A particle in a polyomino of 14 squares with one partition

· · A · ·
· B C D E
F G H I J
K L M N ·

A to N are unit squares. A wall of zero thickness stands between G and H. Bound the lowest eigenvalue λ of the continuum −∇² in the lettered region, with ψ = 0 on its walls. Is the five-point finite-difference eigenvalue a bound here?

Bounds are rounded outwards (lower ones down, upper ones up). Gaps and percentages come from the printed bounds.

Enlarging the region lowers λ, so the enclosing 5×4 box gives λ ≥ π²(1/25 + 1/16) ≥ 1.011. Rounding it into a disc of the same area 14 also lowers it (Faber–Krahn), so λ ≥ 2.4048²π/14 ≥ 1.297. Along a wall-to-wall chord of length ℓ, the kinetic energy is at least π²/ℓ² per unit probability. Summed over the axis-parallel chords through a point, 1/ℓ² is 1/16 + 1/16 = 1/8 in C and M; 1/16 + 1/9 = 25/144 in B, D, H, L and N; 1/9 + 1/9 = 2/9 in I; 1/16 + 1/4 = 5/16 in E and K; 1/9 + 1/4 = 13/36 in G and J; 1/4 + 1/4 = 1/2 in F; and no less in A. So λ ≥ π²/8 ≥ 1.233.

The inscribed 3×2 rectangle CDEHIJ gives λ ≤ 13π²/36 ≤ 3.565. A better trial state mixes the normalized ground states of four rectangles, each extended by zero: u₁ on CDEHIJ (3×2, level 3.565), u₂ on CDHIMN (2×3, level 3.565), u₃ on ACHM (1×4, level 10.49) and u₄ on BCDE (4×1, level 10.49). Where they overlap, (∫uᵢuⱼ, ∫∇uᵢ·∇uⱼ) is (0.656, 1.44) for u₁u₂; (0.303, 0.521) for u₁u₃ and u₂u₄; (0.534, 1.65) for u₁u₄ and u₂u₃; (0.335, 0.415) for u₃u₄. These are rounded to the safe side, and ψ = 10u₁ + 10u₂ + u₃ + u₄ has ∫ψ² ≥ 367.35 and ∫|∇ψ|² ≤ 1109.65, so λ ≤ 3.021.

Hersch's method gives each shared edge its own number p, and adds p∫ψ² over that edge to the energy on one side and −p∫ψ² on the other, which changes nothing in total. Each square then separates into intervals with these Robin coefficients at their ends (∞ at walls), and λ is at least the lowest square's level. The table gives each interval's two coefficients and its ground state, with rounded constants and coordinates measured within the square, and adds up the exact levels, each rounded down.

square | x ends: ground state | y ends: ground state | level ≥
A | (∞, ∞): sin(πx) | (−2.7, ∞): sinh(2.67(1−y)) | 9.869 − 7.153 = 2.716
B | (∞, −1.5): sinh(1.29x) | (1, ∞): sin(2.03(1−y)) | −1.659 + 4.115 = 2.456
C | (1.5, −0.1): sin(0.914x + 0.55) | (0.1, 2.7): sin(1.23(1−y) + 0.43) | 0.836 + 1.502 = 2.338
D | (0.1, 0.7): cos(0.825x − 0.12) | (−0.4, ∞): sin(1.26(1−y)) | 0.679 + 1.598 = 2.277
E | (−0.7, ∞): sin(0.921(1−x)) | (−0.4, ∞): sin(1.26(1−y)) | 0.847 + 1.598 = 2.445
F | (∞, −1.4): sinh(1.14x) | (0.7, ∞): sin(1.92(1−y)) | −1.301 + 3.687 = 2.386
G | (1.4, ∞): sin(2.15(1−x)) | (−0.9, −1): cosh(1.50y − 0.69) | 4.615 − 2.248 = 2.367
H | (∞, −0.1): sin(1.50x) | (0.2, −0.1): cos(0.278y − 0.62) | 2.263 + 0.077 = 2.340
I | (0.1, 1.2): cos(0.985x − 0.10) | (1.2, 0.4): cos(1.14y − 0.81) | 0.969 + 1.310 = 2.279
J | (−1.2, ∞): sinh(0.790(1−x)) | (∞, 0.4): sin(1.79y) | −0.625 + 3.206 = 2.581
K | (∞, −0.4): sin(1.26x) | (∞, −0.7): sin(0.921y) | 1.598 + 0.847 = 2.445
L | (0.4, −1.2): cosh(1.30x + 0.32) | (∞, 0.9): sin(1.99y) | −1.687 + 3.978 = 2.291
M | (1.2, −0.3): sin(0.642x + 0.49) | (∞, −0.2): sin(1.43y) | 0.412 + 2.050 = 2.462
N | (0.3, ∞): sin(1.74(1−x)) | (∞, −1.2): sinh(0.790y) | 3.032 − 0.625 = 2.407

Hence λ ≥ 2.277, set by D. Subdividing tightens this. Each row below uses the optimal p on its grid for the lower bound, and Rayleigh–Ritz with piecewise biquadratic functions for the upper one. Graded parts grow as 1:3:5:… from both ends.

parts per side | numbers p | functions | lower | upper | gap/upper | time
1 | 18 | 36 | 2.346 | 2.628 | 11% | 7 ms
2 equal | 92 | 184 | 2.440 | 2.596 | 6.0% | 20 ms
4 equal | 408 | 816 | 2.505 | 2.582 | 3.0% | 40 ms
8 equal | 1712 | 3424 | 2.539 | 2.576 | 1.4% | 0.2 s
8 graded | 1712 | 3424 | 2.554 | 2.572 | 0.70% | 0.2 s
16 graded | 7008 | 14016 | 2.5654 | 2.5706 | 0.20% | 1.0 s

The certificate's 2.277 closes 77% of the gap between Faber–Krahn's 1.297 and the upper bound 2.5706.

On a box, the five-point Laplacian always underestimates λ. On this region it gives, in floating point:

spacing | inner points | eigenvalue | verdict
1/2 | 36 | 2.6683 | too high
1/3 | 96 | 2.6502 | too high
1/4 | 184 | 2.6340 | too high
1/6 | 444 | 2.6141 | too high
1/8 | 816 | 2.6031 | too high
1/12 | 1896 | 2.5917 | too high
1/16 | 3424 | 2.5860 | too high
1/24 | 7824 | 2.5804 | too high

So it is not a lower bound here.